Six impenetrable particles of unequal masses

Point particles of masses 4, 3, 6, 6, 6 and 4 keep that order in a hard box of length 1. H = −Σ(1/mᵢ)∂ᵢ², and ψ vanishes at every contact, so this is a billiard in a 6-simplex. Bound its ground energy E, in units of π².

Bounds are rounded outwards (lower ones down, upper ones up). Percentages come from the printed bounds.

Equal masses m are free fermions with E = 91/m, and adding mass lowers E, so 91/6 ≤ E ≤ 91/3.

Let s₀, …, s₆ be the gaps. Their product φ is positive, and its local energy Hφ/φ, whose minimum is a lower bound (Barta), is 1/(2s₀s₁) + 2/(3s₁s₂) + 1/(3s₂s₃) + 1/(3s₃s₄) + 1/(3s₄s₅) + 1/(2s₅s₆). Apply AM–GM with the weights (7, 7, 5, 5, 4, 8)/36. The resulting monomial is least at s = (7, 14, 12, 10, 9, 12, 8)/72, so π²E ≥ 8×36³/(7⁷·8⁸·9⁹·10¹⁰·12²⁴·14¹⁴·21⁷·24⁴·28⁷·30¹⁰·32⁸)^(1/36), or E ≥ 12.43.

Dropping the kinetic energy of every (k + 1)-th particle turns it into a wall that may stand anywhere. A block between walls costs e/length², and by Hölder the blocks together cost at least (Σ∛e)³. Unequal blocks are triangles and tetrahedra, certified by finite elements. Their e and all cube roots are rounded down.

k | frozen particles | blocks' masses and e | cost
1 | 1, 3, 5 | (3) 1/3; (6) 1/6; (4) 1/4 | (0.693 + 0.550 + 0.629)³ ≥ 6.560
1 | 2, 4, 6 | (4) 1/4; (6) 1/6; (6) 1/6 | (0.629 + 0.550 + 0.550)³ ≥ 5.168
2 | 1, 4 | (3, 6) 1.214; (6, 4) 1.031 | (1.066 + 1.010)³ ≥ 8.947
2 | 2, 5 | (4) 1/4; (6, 6) 5/6; (4) 1/4 | (0.629 + 0.941 + 0.629)³ ≥ 10.63
2 | 3, 6 | (4, 3) 1.450; (6, 6) 5/6 | (1.131 + 0.941)³ ≥ 8.895
3 | 1, 5 | (3, 6, 6) 3.054; (4) 1/4 | (1.450 + 0.629)³ ≥ 8.985
3 | 2, 6 | (4) 1/4; (6, 6, 6) 7/3 | (0.629 + 1.326)³ ≥ 7.472
3 | 3 | (4, 3) 1.450; (6, 6, 4) 2.713 | (1.131 + 1.394)³ ≥ 16.09
3 | 4 | (4, 3, 6) 3.381; (6, 4) 1.031 | (1.500 + 1.010)³ ≥ 15.81

Each particle moves in k of its k + 1 rows, so E ≥ 6.560 + 5.168 ≥ 11.72, E ≥ (8.947 + 10.63 + 8.895)/2 ≥ 14.23 and E ≥ (8.985 + 7.472 + 16.09 + 15.81)/3 ≥ 16.11. From above, try Πsᵃ, with a power a for each gap.

gap | adjacent Σ1/m | a | Σ(1/m)/(2a − 1) | mean s
s₀ | 1/4 | 5/4 | 1/6 | 3.5/26 = 0.135
s₁ | 1/4 + 1/3 = 7/12 | 3/2 | 7/24 | 4/26 = 0.154
s₂ | 1/3 + 1/6 = 1/2 | 3/2 | 1/4 | 4/26 = 0.154
s₃ | 1/6 + 1/6 = 1/3 | 5/4 | 2/9 | 3.5/26 = 0.135
s₄ | 1/6 + 1/6 = 1/3 | 5/4 | 2/9 | 3.5/26 = 0.135
s₅ | 1/6 + 1/4 = 5/12 | 3/2 | 5/24 | 4/26 = 0.154
s₆ | 1/4 | 5/4 | 1/6 | 3.5/26 = 0.135

With Σ(2a + 1) = 26 and the fourth column's sum, Dirichlet's integral gives π²E ≤ 25×24×(55/36)/4. A polynomial factor improves on it:

degree | terms | E ≤ | excess over 16.11 | time
0 | 1 | 23.22 | 44% | 6 ms
1 | 7 | 22.97 | 43% | 6 ms
2 | 28 | 21.28 | 32% | 8 ms
3 | 84 | 20.92 | 30% | 20 ms

So 16.11 ≤ E ≤ 20.92, where the lower bound is that of k = 3. The last trial state has the mean gaps (0.126, 0.166, 0.159, 0.139, 0.138, 0.148, 0.124).